Density-matrix conditions for a seven-site cluster with 10 bonds in the Hubbard model

The seven sites have one orbital each, and the 10 bonds are 1–2–…–7, 1–6, 1–7, 2–7 and 3–5. The Hamiltonian is H = −t Σ hᵢⱼ + U Σ nᵢ↑nᵢ↓, where hᵢⱼ = Σσ (c†ᵢσ cⱼσ + h.c.) hops along a bond. Here t = −1 and U = 8, so energies are in units of |t|.

We bound E₀, the lowest energy of this finite lattice model with five electrons and any spin, by minimizing ⟨H⟩ under conditions that every two-electron density matrix obeys. The dual solutions are verified in interval arithmetic.

Bounds are rounded outwards (lower ones down, upper ones up). Gaps, gains and their percentages come from the printed numbers.

The one-electron levels are −1.911, −1.618, −1, −0.799, 0.618, 1.799 and 2.911, so five free electrons leave an open shell, with one in the orbital at −1. The best determinant found gives E₀ ≤ −5.051 and a Lanczos vector of spin 1/2 over 735 determinants gives E₀ ≤ −5.500, a correlation energy of 0.449.

Averaged over spin rotations and the four permutations of the sites that preserve H, the one- and two-electron density matrices have 245 distinct entries, which fix ⟨H⟩ and are tied by ⟨Σnᵢ⟩ = 5 and ⟨c†c(Σnᵢ − 5)⟩ = 0. Condition D asks for ⟨A†A⟩ ≥ 0 for every combination A of products cc, which gives blocks of 28 singlet and 21 triplet pairs. Alone, it lets all 10 electron pairs take the ground state of two electrons with the one-body terms divided by 4. That energy is at least −0.8537 for a singlet and −0.8822 for a triplet, so E₀ ≥ 10×(−0.8822) = −8.8220. This puts 2.50 electrons in one orbital.

Q does the same for c†c†, and G for c†c less a constant, with 49 charge and 49 spin operators. T1 and T2 ask for ⟨A†A + AA†⟩ ≥ 0 with A made of ccc or of c†cc, in which three-electron terms cancel; T2 has 343 spin-½ and 147 spin-3/2 operators. Symmetry splits the blocks further.

conditions | largest block | seconds | E₀ ≥ | gap/correlation energy
DQ | 14 | 0.06 | −6.558 | 236%
DG | 21 | 0.1 | −6.017 | 115%
DQG | 21 | 0.1 | −5.947 | 100%
DQG + T1 | 40 | 0.2 | −5.793 | 65%
DQG + T2 terms within a bond | 28 | 0.1 | −5.933 | 96%
DQG + T2 terms on any two sites | 55 | 0.2 | −5.866 | 82%
DQG + T1 + T2 | 124 | 1.7 | −5.627 | 28%
DQG at Sᶻ = ½, without the spin average | 41 | 0.9 | −5.891 | 87%

The optima found violate the missing conditions by these lowest eigenvalues, for A with a unit vector of coefficients over distinct products of spin orbitals.

optimum | Q (singlet, triplet) | G (charge, spin) | T1 (spin ½, 3/2) | T2 (spin ½, 3/2)
D | −1.5, −0.25 | −3.8, −0.42 | −1.5, −0.25 | −3.8, −0.42
DQ | imposed | −0.28, −0.25 | −0.18, −0.087 | −0.34, −0.33
DG | −0.066, ≥ 0 | imposed | −0.095, −0.011 | −0.14, −0.064
DQG | imposed | imposed | −0.067, −0.019 | −0.091, −0.059
DQG + T1 | imposed | imposed | imposed | −0.039, −0.030

A most violated T2 operator at the DQG optimum has 1%, 48% and 51% of its weight on one, two and three sites. Of the 0.320 that T1 and T2 gain together, T1 alone brings 48% and T2 within bonds 4%. Taking one block out of DQG lowers its unrounded bound by 2.492 for D's singlets, 0.161 for G's spin block, 0.070 for Q's singlets, 0.036 for D's triplets and 0.026 for G's charge block, and by under 0.001 for Q's triplets. Some of the uncertified optimal moments compare with the symmetry-averaged trial state's as follows.

moment | DQ | DQG | all five | trial state
⟨n₁⟩ | 0.724 | 0.746 | 0.726 | 0.696
⟨n₂⟩ | 0.726 | 0.696 | 0.715 | 0.731
⟨n₃⟩ | 0.752 | 0.696 | 0.701 | 0.721
⟨n₄⟩ | 0.595 | 0.724 | 0.715 | 0.702
⟨n₁↑n₁↓⟩ | 0.002 | 0.004 | 0.005 | 0.001
⟨n₂↑n₂↓⟩ | 0.005 | 0.008 | 0.012 | 0.012
⟨n₃↑n₃↓⟩ | 0.007 | 0.008 | 0.016 | 0.023
⟨n₄↑n₄↓⟩ | 0.0004 | 0.002 | 0.002 | 0.001
⟨h₁₂⟩ | −0.585 | −0.602 | −0.549 | −0.475
⟨h₁₇⟩ | −0.508 | −0.496 | −0.539 | −0.607
⟨h₂₃⟩ | −1.028 | −0.773 | −0.791 | −0.823
⟨h₃₄⟩ | −0.600 | −0.652 | −0.610 | −0.593
⟨h₃₅⟩ | −0.686 | −0.536 | −0.628 | −0.740
⟨S₁·S₂⟩ | −0.075 | −0.058 | −0.0003 | 0.080
⟨S₁·S₇⟩ | 0.087 | 0.082 | 0.105 | 0.097
⟨S₂·S₃⟩ | −0.453 | −0.165 | −0.198 | −0.265
⟨S₃·S₄⟩ | −0.031 | −0.007 | 0.017 | 0.047
natural occupation 2 | 1.542 | 1.240 | 1.378 | 1.325
natural occupation 3 | 0.978 | 0.994 | 0.995 | 1.000
natural occupation 4 | 0.442 | 0.788 | 0.740 | 0.659

As the electron number N varies, the first three rungs give these lower bounds. A dash marks a correlation energy that is too small to divide by.

N | best determinant | trial spin | E₀ ≤ | DQ | DG | DQG | last gap/correlation energy
2 | −3.528 | 1 | −3.528 | −3.529 | −3.529 | −3.529 | –
3 | −4.528 | 1/2 | −4.564 | −4.837 | −4.658 | −4.648 | 233%
4 | −5.328 | 1 | −5.379 | −5.851 | −5.567 | −5.539 | 314%
5 | −5.051 | 1/2 | −5.500 | −6.558 | −6.017 | −5.947 | 100%
6 | −3.599 | 1 | −4.630 | −6.629 | −5.542 | −5.454 | 80%
7 | −1.969 | 1/2 | −2.534 | −4.940 | −3.419 | −3.265 | 129%